Conserved strings in an Ising model with transverse fields on some sites on an open chain of five sites

Each site has a spin ½ with Pauli matrices X, Y, Z, and a string is a product of these. Find the lowest eigenvalue E₀, and the next, of
  (a) H = 4Z₁Z₂ + Z₂Z₃ + Z₃Z₄ + 4Z₄Z₅ − 4X₁
  (b) H = −3Z₁Z₂ − 3Z₂Z₃ − 3Z₃Z₄ − 3Z₄Z₅ − X₃
  (c) H = −Z₁Z₂ − Z₂Z₃ − Z₃Z₄ − Z₄Z₅ − X₁ − 4X₄
  (d) H = −Z₁Z₂ − Z₂Z₃ − Z₃Z₄ − Z₄Z₅ − X₂

Lower bounds are rounded down. Percentages come from the rounded numbers as printed.

(a) A sum Σ aP of mutually anticommuting strings squares to Σ a², so it is at least −√(Σ a²). Splitting the terms into such groups,
  −4X₁ + 4Z₁Z₂ ≥ −√(16 + 16) = −4√2
  Z₂Z₃ + Z₃Z₄ + 4Z₄Z₅ ≥ −6 (term by term)
and E₀ ≥ −6 − 4√2 ≥ −11.6569.

The independent strings q₁ = Z₂Z₃, q₂ = Z₃Z₄ and q₃ = Z₄Z₅ commute with each other and with every term, so each can be set to ±1. Since Z₂Z₃ = q₁, Z₃Z₄ = q₂, Z₄Z₅ = q₃,
  H = q₁ + q₂ + 4q₃ + 4Z₁Z₂ − 4X₁.
Here Z₁Z₂ and X₁ anticommute. In a sector their sum is traceless, and gives a square root with either sign.

Each row is a sector. Its lowest level is the constant, if any, minus the length of each vector of coefficients.
q₁ q₂ q₃ | constant | coefficients of Z₁Z₂, X₁ | lowest level
+ + + | 6 | (4, −4) | 6 − 4√2 ≈ 0.343
+ + − | −2 | (4, −4) | −2 − 4√2 ≈ −7.657
+ − + | 4 | (4, −4) | 4 − 4√2 ≈ −1.657
+ − − | −4 | (4, −4) | −4 − 4√2 ≈ −9.657
− + + | 4 | (4, −4) | 4 − 4√2 ≈ −1.657
− + − | −4 | (4, −4) | −4 − 4√2 ≈ −9.657
− − + | 2 | (4, −4) | 2 − 4√2 ≈ −3.657
− − − | −6 | (4, −4) | −6 − 4√2 ≈ −11.657

Each choice of the q's and of the roots' signs holds two states. So E₀ = −6 − 4√2 ≈ −11.6569, with two states. The next level is −4 − 4√2, and the gap is 2. The first bound was already exact.

(b) Grouping the terms,
  −X₃ − 3Z₂Z₃ ≥ −√(1 + 9) = −√10
  −3Z₁Z₂ − 3Z₃Z₄ − 3Z₄Z₅ ≥ −9 (term by term)
and E₀ ≥ −9 − √10 ≥ −12.1623.

The independent strings q₁ = Z₁Z₂, q₂ = Z₂Z₄ and q₃ = Z₄Z₅ commute with each other and with every term, so each can be set to ±1. Since Z₃Z₄ = q₂·Z₂Z₃, Z₁Z₂ = q₁, Z₄Z₅ = q₃,
  H = −3q₁ − 3q₃ + (−3 − 3q₂)Z₂Z₃ − X₃.
Here Z₂Z₃ and X₃ anticommute. In a sector their sum is traceless, and gives a square root with either sign.

q₁ q₂ q₃ | constant | coefficients of Z₂Z₃, X₃ | lowest level
+ + + | −6 | (−6, −1) | −6 − √37 ≈ −12.083
+ + − | 0 | (−6, −1) | −√37 ≈ −6.083
+ − + | −6 | (0, −1) | −7
+ − − | 0 | (0, −1) | −1
− + + | 0 | (−6, −1) | −√37 ≈ −6.083
− + − | 6 | (−6, −1) | 6 − √37 ≈ −0.083
− − + | 0 | (0, −1) | −1
− − − | 6 | (0, −1) | 5

Each choice of the q's and of the roots' signs holds two states. So E₀ = −6 − √37 ≈ −12.0828, with two states. The next level is −7, and the gap is −1 + √37 ≈ 5.0828. The first bound was 0.66% too low.

(c) Grouping the terms,
  −X₁ − Z₁Z₂ ≥ −√(1 + 1) = −√2
  −4X₄ − Z₃Z₄ ≥ −√(16 + 1) = −√17
  −Z₂Z₃ − Z₄Z₅ ≥ −2 (term by term)
and E₀ ≥ −2 − √2 − √17 ≥ −7.5374.

The independent strings q₁ = Z₂Z₃ and q₂ = Z₃Z₅ commute with each other and with every term, so each can be set to ±1. Since Z₄Z₅ = q₂·Z₃Z₄, Z₂Z₃ = q₁,
  H = −q₁ − Z₁Z₂ − X₁ + (−1 − q₂)Z₃Z₄ − 4X₄.
Here Z₁Z₂ and X₁ anticommute, and Z₃Z₄ and X₄ anticommute, while the two groups commute. In a sector both groups and their product are traceless, so each gives a square root with either sign.

q₁ q₂ | constant | coefficients of Z₁Z₂, X₁ | coefficients of Z₃Z₄, X₄ | lowest level
+ + | −1 | (−1, −1) | (−2, −4) | −1 − √2 − 2√5 ≈ −6.886
+ − | −1 | (−1, −1) | (0, −4) | −5 − √2 ≈ −6.414
− + | 1 | (−1, −1) | (−2, −4) | 1 − √2 − 2√5 ≈ −4.886
− − | 1 | (−1, −1) | (0, −4) | −3 − √2 ≈ −4.414

Each choice of the q's and of the roots' signs holds two states. So E₀ = −1 − √2 − 2√5 ≈ −6.8863, with two states. The next level is −5 − √2, and the gap is −4 + 2√5 ≈ 0.4721. The first bound was 9.5% too low.

(d) Grouping the terms,
  −X₂ − Z₁Z₂ ≥ −√(1 + 1) = −√2
  −Z₂Z₃ − Z₃Z₄ − Z₄Z₅ ≥ −3 (term by term)
and E₀ ≥ −3 − √2 ≥ −4.4143.

The independent strings q₁ = Z₁Z₃, q₂ = Z₃Z₄ and q₃ = Z₄Z₅ commute with each other and with every term, so each can be set to ±1. Since Z₂Z₃ = q₁·Z₁Z₂, Z₃Z₄ = q₂, Z₄Z₅ = q₃,
  H = −q₂ − q₃ + (−1 − q₁)Z₁Z₂ − X₂.
Here Z₁Z₂ and X₂ anticommute. In a sector their sum is traceless, and gives a square root with either sign.

q₁ q₂ q₃ | constant | coefficients of Z₁Z₂, X₂ | lowest level
+ + + | −2 | (−2, −1) | −2 − √5 ≈ −4.236
+ + − | 0 | (−2, −1) | −√5 ≈ −2.236
+ − + | 0 | (−2, −1) | −√5 ≈ −2.236
+ − − | 2 | (−2, −1) | 2 − √5 ≈ −0.236
− + + | −2 | (0, −1) | −3
− + − | 0 | (0, −1) | −1
− − + | 0 | (0, −1) | −1
− − − | 2 | (0, −1) | 1

Each choice of the q's and of the roots' signs holds two states. So E₀ = −2 − √5 ≈ −4.2361, with two states. The next level is −3, and the gap is −1 + √5 ≈ 1.2361. The first bound was 4.2% too low.